BC¹⁰⁺ at a bond length of 0.3: a lower bound from the local energy, built term by term

An electron moves around two fixed nuclei on the z axis: A, of charge 6, at z = −0.15, and B, of charge 5, at z = 0.15. Its distances are a from A and b from B. E is the ground-state energy. In atomic units, without the constant Coulomb energy between A and B,
  H = −∇²/2 + V, with V = −6/a − 5/b.
A large variational calculation gives E ≈ −36.5687 (computed), and the continuum starts at 0. The task is to prove a lower bound without a basis set.

Use the prolate spheroidal coordinates λ = 10(a + b)/3 and μ = 10(a − b)/3, and let p = λ² − μ², so that λ ≥ 1, −1 ≤ μ ≤ 1 and V = 20μ/(3p) − 220λ/(3p). The lowest state is unique and has no nodes, so it is a function of λ and μ. With Δ = ∇²,
  |∇λ|² = 400(λ² − 1)/(9p), |∇μ|² = 400(1 − μ²)/(9p), ∇λ·∇μ = 0, Δλ = 800λ/(9p), Δμ = −800μ/(9p).

The local energy of φ = exp(−S) is
  W = Hφ/φ = V + ΔS/2 − |∇S|²/2.
For any state ψ of this form, integration by parts gives ⟨ψ|H − W|ψ⟩ = ∫|∇ψ − ψ∇φ/φ|²/2 ≥ 0, so E ≥ inf W (Barta's inequality). Here S must be finite inside the region. It may have cusps, but no kink across a surface, which would add a delta function to W. W is concave in the coefficients of S, so optimizing them is a convex problem with one constraint for each configuration, and only a few constraints are active. Adding a multiple of f to S changes W at the rate Δf/2 − ∇S·∇f. It can raise the best bound by at most its coefficient times the sum of these rates, weighted by the active constraints' Lagrange multipliers. Limits are for ε → 0⁺. Where W diverges, the constraint is that its leading coefficient is not negative, and the rates are those of that coefficient. The rates use the printed coefficients. Multipliers and optimized values are only computed. The multipliers add up to 1, apart from those where W diverges, and negligible ones are left out. “Proved” means that W ≥ the bound, with its denominators cleared, was verified rigorously for all configurations by Bernstein subdivision. Proved bounds are rounded down, and the gaps and their percentages come from the bounds and E as printed.

Start with S = αλ + βμ, for which
  W = −200α²(λ² − 1)/(9p) − 200β²(1 − μ²)/(9p) + 20(20α − 33)λ/(9p) + 20(3 − 20β)μ/(9p).
With β = 0.15 and α = 1.65, E ≥ −61 is proved, which leaves a gap of 24 to the computed E.
At the optimum, the active constraints are:
  (1) λ = 3, μ = 1 (on the axis, 0.30 from B): W = −200α²/9 + 50α/3 − 50β/9 − 80/3, multiplier 1
  (2) λ = 1, μ = ε − 1 (at A): εW → 200α/9 + 200β/9 − 40, multiplier 1.4
  (3) λ = 1 + ε, μ = 1 (at B): εW → 200α/9 − 200β/9 − 100/3, multiplier 1.1
Constraint (1) lies on μ = 1, where
  W = −200α²/9 + 20(3 − 20β)/(9(λ² − 1)) + 20(20α − 33)λ/(9(λ² − 1)).

Each new term comes from a scan of simple ones, with constants sized from the variational wave function. Every candidate in turn is added, with all the coefficients roughly optimized, and one is picked by how much of the gap it closes, with a penalty for a long Δf. The other candidates shown are sampled afterwards, favouring those that gain, but leaving out any that beat it or nearly tie. Pairs of the candidates shown are tried too, though some may be skipped. A pair is kept only if it looks clearly better than those tried that include the term picked and have no tiny coefficient. The search also tries dropping a term that it added earlier, or changing any constant in it. These tries are reported only when they are adopted.

Round 1. About 25 candidates are tried for a term γf, including these:
  f = 1/(4 − μ), Δf = (800(1 − μ²)/(4 − μ)³ − 800μ/(4 − μ)²)/(9p).
  f = μ⁴/λ², Δf = 800(2μ²/λ² − μ⁴/λ⁴ − 3μ⁴/λ²)/(3p).
  f = ln(4 − μ), Δf = (800μ/(4 − μ) − 400(1 − μ²)/(4 − μ)²)/(9p).
  f = ln(λ), Δf = 400(1/λ² + 1)/(9p).
  f = μ⁴, Δf = 1600(3μ² − 5μ⁴)/(9p).
  f = ln(1.3 − μ), Δf = (800μ/(1.3 − μ) − 400(1 − μ²)/(1.3 − μ)²)/(9p).
With all the coefficients optimized again:
  f | rates at (1), (2), (3) | weighted sum | best γ | bound
  1/(4 − μ) | −0.62, 0.89, −2.5 | −2.1 | −19 | −39.1
  μ⁴/λ² | 3.4, −130, −130 | −320 | −0.29 | −47.3
  ln(4 − μ) | 1.9, −4.4, 7.4 | 3.9 | 9.6 | −38.2
  ln(λ) | −21, 22, 22 | 34 | no gain (meaning under about 1% of what is left to gain)
  μ⁴ | −22, −89, −89 | −240 | −0.14 | −43.2
  ln(1.3 − μ) | 19, −9.7, 74 | 87 | 0.63 | −44.2
Keep ln(4 − μ), so that S = αλ + βμ + γ ln(4 − μ).
With γ = 10, β = 2.65 and α = 1.2, E ≥ −38.27 is proved, which leaves a gap of 1.7.
At the optimum, the active constraints are:
  (1) λ = 1.5, μ = 0.5 (0.15 from B): multiplier 0.81
  (2) λ = 1.51, μ = −1 (on the axis, 0.077 from A): multiplier 0.19
Constraint (2) lies on μ = −1, where
  W = −200α²/9 + 20(20β − 4γ − 3)/(9(λ² − 1)) + 20(20α − 33)λ/(9(λ² − 1)).

Round 2. About 20 candidates are tried for a term δf, including these:
  f = μ⁴/λ².
  f = ln(2 + μ), Δf = (400(μ² − 1)/(2 + μ)² − 800μ/(2 + μ))/(9p).
  f = ln(2 − μ), Δf = (800μ/(2 − μ) − 400(1 − μ²)/(2 − μ)²)/(9p).
  f = μ⁴.
  f = ln(1 + μ²), Δf = (800(1 − 3μ²)/(1 + μ²) + 1600(μ⁴ − μ²)/(1 + μ²)²)/(9p).
  f = 1/λ², Δf = 800(1/λ² − 3/λ⁴)/(9p).
With all the coefficients optimized again:
  f | rates at (1), (2) | weighted sum | best δ | bound
  μ⁴/λ² | 10.4, −34.7 | 1.8 | no gain
  ln(2 + μ) | −4.4, 35 | 3.1 | 0.24 | −37.94
  ln(2 − μ) | 1.4, −12 | −1.1 | −1.1 | −37.48
  μ⁴ | 21, −140 | −9.6 | no gain
  ln(1 + μ²) | 1.9, −35 | −5.1 | −0.096 | −37.79
  1/λ² | 16, 26 | 18 | 0.023 | −37.83
Keep ln(2 − μ), so that S = αλ + βμ + γ ln(4 − μ) + δ ln(2 − μ).
With δ = −1.1, γ = 13.5, β = 3.029 and α = 1.17, E ≥ −37.5 is proved, which leaves a gap of 0.93.
At the optimum, the active constraints are:
  (1) λ = 1.51, μ = −0.66 (0.13 from A): multiplier 0.59
  (2) λ = 1.52, μ = 0.54 (0.15 from B): multiplier 0.38
  (3) λ = 1.5, μ = 1 (on the axis, 0.075 from B): multiplier 0.03

Round 3. About 20 candidates are tried for a term ηf, including these:
  f = 1/(1.3 − μ), Δf = (800(1 − μ²)/(1.3 − μ)³ − 800μ/(1.3 − μ)²)/(9p).
  f = λ/(2 + λ), Δf = (800λ/(2 + λ) + 800(1 − 2λ²)/(2 + λ)² + 800(λ³ − λ)/(2 + λ)³)/(9p).
  f = λμ, Δf = 0.
  f = ln(0.3 + μ²), Δf = (800(1 − 3μ²)/(0.3 + μ²) + 1600(μ⁴ − μ²)/(0.3 + μ²)²)/(9p).
  f = ln(1 + μ²).
With all the coefficients optimized again:
  f | rates at (1), (2), (3) | weighted sum | best η | bound
  1/(1.3 − μ) | 4.0, 18, −400 | −2.8 | no gain
  λ/(2 + λ) | −1.4, −1.4, −1.9 | −1.4 | −0.51 | −36.76
  λμ | 12.6, −15.4, −52 | 0.022 | no gain
  ln(0.3 + μ²) | −19, −18, −55 | −20 | −0.0062 | −37.38
  ln(1 + μ²) | −4.1, −1.8, −36 | −4.2 | −0.036 | −37.35
Keep λ/(2 + λ), so that S = αλ + βμ + γ ln(4 − μ) + δ ln(2 − μ) + ηλ/(2 + λ).
With η = −0.515, δ = −1.1, γ = 13.4, β = 3.002 and α = 1.253, E ≥ −36.77 is proved, which leaves a gap of 0.20.
At the optimum, the active constraints are:
  (1) λ = 1.89, μ = 0.53 (0.20 from B): multiplier 0.64
  (2) λ = 1.05, μ = −0.66 (0.059 from A): multiplier 0.21
  (3) λ = 1.9, μ = 1 (on the axis, 0.14 from B): multiplier 0.08
  (4) λ = 1.89, μ = −0.66 (0.18 from A): multiplier 0.07

Round 4. About 17 candidates are tried for a term ζf, including these:
  f = μ²/λ, Δf = 800(1/λ − μ²/λ³ − 3μ²/λ)/(9p).
  f = ln(1 + μ²).
  f = 1/λ².
  f = ln(1.3 − μ).
  f = μ/(0.5 + λ), Δf = (−800μ/(0.5 + λ) − 800λμ/(0.5 + λ)² + 800μ(λ² − 1)/(0.5 + λ)³)/(9p).
  f = 1/(1.3 − μ).
  f = μ⁴/λ².
With all the coefficients optimized again:
  f | rates at (1), (2), (3), (4) | weighted sum | best ζ | bound
  μ²/λ | 4.4, −16, −5.8, 5.1 | −0.65 | no gain
  ln(1 + μ²) | −0.77, −11, −17, −2.4 | −4.3 | −0.035 | −36.629
  1/λ² | 13, −91, 16, 13 | −8.6 | no gain
  ln(1.3 − μ) | −0.30, −17, 57, −3.6 | 0.55 | 0.022 | −36.754
  μ/(0.5 + λ) | 0.26, 31, −0.35, −1.6 | 6.5 | no gain
  1/(1.3 − μ) | 11, 11, −190, 2.4 | −5.7 | −0.0029 | −36.750
  μ⁴/λ² | 4.6, 47, −2.7, 6.8 | 13 | 0.0028 | −36.753
Keep ln(1 + μ²), so that S = αλ + βμ + γ ln(4 − μ) + δ ln(2 − μ) + ηλ/(2 + λ) + ζ ln(1 + μ²).
With ζ = −0.034, η = −0.52, δ = −0.88, γ = 11.66, β = 2.6748 and α = 1.25022, E ≥ −36.632 is proved, which leaves a gap of 0.063.
At the optimum, the active constraints are:
  (1) λ = 1.88, μ = 0.19 (0.25 from B): multiplier 0.61
  (2) λ = 1.9, μ = 1 (on the axis, 0.14 from B): multiplier 0.11
  (3) λ = 1.9, μ = 0.4 (0.23 from B): multiplier 0.11
  (4) λ = 1.04, μ = −0.82 (0.033 from A): multiplier 0.09
  (5) λ = 1.04, μ = 0.39 (0.098 from B): multiplier 0.08

Round 5. About 15 candidates are tried for a term κf, including these:
  f = 1/λ².
  f = 1/λ, Δf = −800/(9λ³p).
  f = μ⁴.
  f = μ/(0.5 + λ).
  f = ln(1.3 + μ), Δf = (400(μ² − 1)/(1.3 + μ)² − 800μ/(1.3 + μ))/(9p).
  f = ln(1.3 − μ).
  f = μ⁴/λ².
With all the coefficients optimized again:
  f | rates at (1), (2), (3), (4), (5) | weighted sum | best κ | bound
  1/λ² | 12, 16, 12, −160, −71 | −9.7 | −0.00048 | −36.628
  1/λ | 8.8, 12, 9.1, −87, −38 | −3.2 | −0.0019 | −36.628
  μ⁴ | 2.6, −68, 9.2, −5.7, 33 | −2.8 | −0.0018 | −36.627
  μ/(0.5 + λ) | −0.54, −0.38, 0.055, 78, −18 | 5.2 | no gain
  ln(1.3 + μ) | −5.10, −7.40, −4.66, 63.8, −17.4 | −0.088 | no gain
  ln(1.3 − μ) | −1.8, 57, −1.4, −36, −5.4 | 1.3 | 0.021 | −36.605
  μ⁴/λ² | 0.74, −2.8, 2.9, −78, 29 | −4.2 | no gain
Keep ln(1.3 − μ), so that S = αλ + βμ + γ ln(4 − μ) + δ ln(2 − μ) + ηλ/(2 + λ) + ζ ln(1 + μ²) + κ ln(1.3 − μ).
With κ = 0.02, ζ = −0.035, η = −0.52, δ = −1.046, γ = 12.063, β = 2.71 and α = 1.2496, E ≥ −36.607 is proved, which leaves a gap of 0.038.
At the optimum, the active constraints are:
  (1) λ = 1.91, μ = 0.04 (0.28 from B): multiplier 0.4706
  (2) λ = 1.89, μ = 0.65 (0.19 from B): multiplier 0.29
  (3) λ = 1.06, μ = −0.77 (0.044 from A): multiplier 0.12
  (4) λ = 1.9, μ = −0.77 (0.17 from A): multiplier 0.06
  (5) λ = 1.05, μ = 0 (in the midplane): multiplier 0.05
  (6) λ = 1.05, μ = 0.94 (0.017 from B): multiplier 0.009
  (7) λ = 1, μ = 0.7 (between A and B, 0.045 from B): multiplier 0.0004

Round 6. Try other constants in the term ln(1 + μ²), written as ln(k + μ²):
  k = 0.2: −36.667
  k = 0.5: −36.629
  k = 3: −36.586
Keep k = 3, so that S = αλ + βμ + γ ln(4 − μ) + δ ln(2 − μ) + ηλ/(2 + λ) + ζ ln(3 + μ²) + κ ln(1.3 − μ).
With κ = 0.008, ζ = −0.28, η = −0.52, δ = −0.609, γ = 8.523, β = 2.03193 and α = 1.24902, E ≥ −36.5862 is proved, which leaves a gap of 0.018.

So far, S = 1.24902λ + 2.03193μ + 8.523 ln(4 − μ) − 0.609 ln(2 − μ) − 0.52λ/(2 + λ) − 0.28 ln(3 + μ²) + 0.008 ln(1.3 − μ)
gives E ≥ −36.5862. The gap is 0.072% of the first one, and 0.048% of the binding energy. Optimized, all the terms give −36.5856, and leaving out one that was added earlier would give:
  without ln(4 − μ): −36.90
  without ln(2 − μ): −36.711
  without λ/(2 + λ): −37.31
  without ln(3 + μ²): −36.754

The search went further. Those steps are left out, as each gained little or was not proved, but they did lead to a better bound. The best one proved is E ≥ −36.5836, which leaves a gap of 0.015, and comes from
  S = 1.2516λ + 2.03167μ + 8.522 ln(4 − μ) − 0.609 ln(2 − μ) − 0.55λ/(2 + λ) − 0.28 ln(3 + μ²) + 0.008 ln(1.3 − μ) + 0.02λ/(0.5 + λ).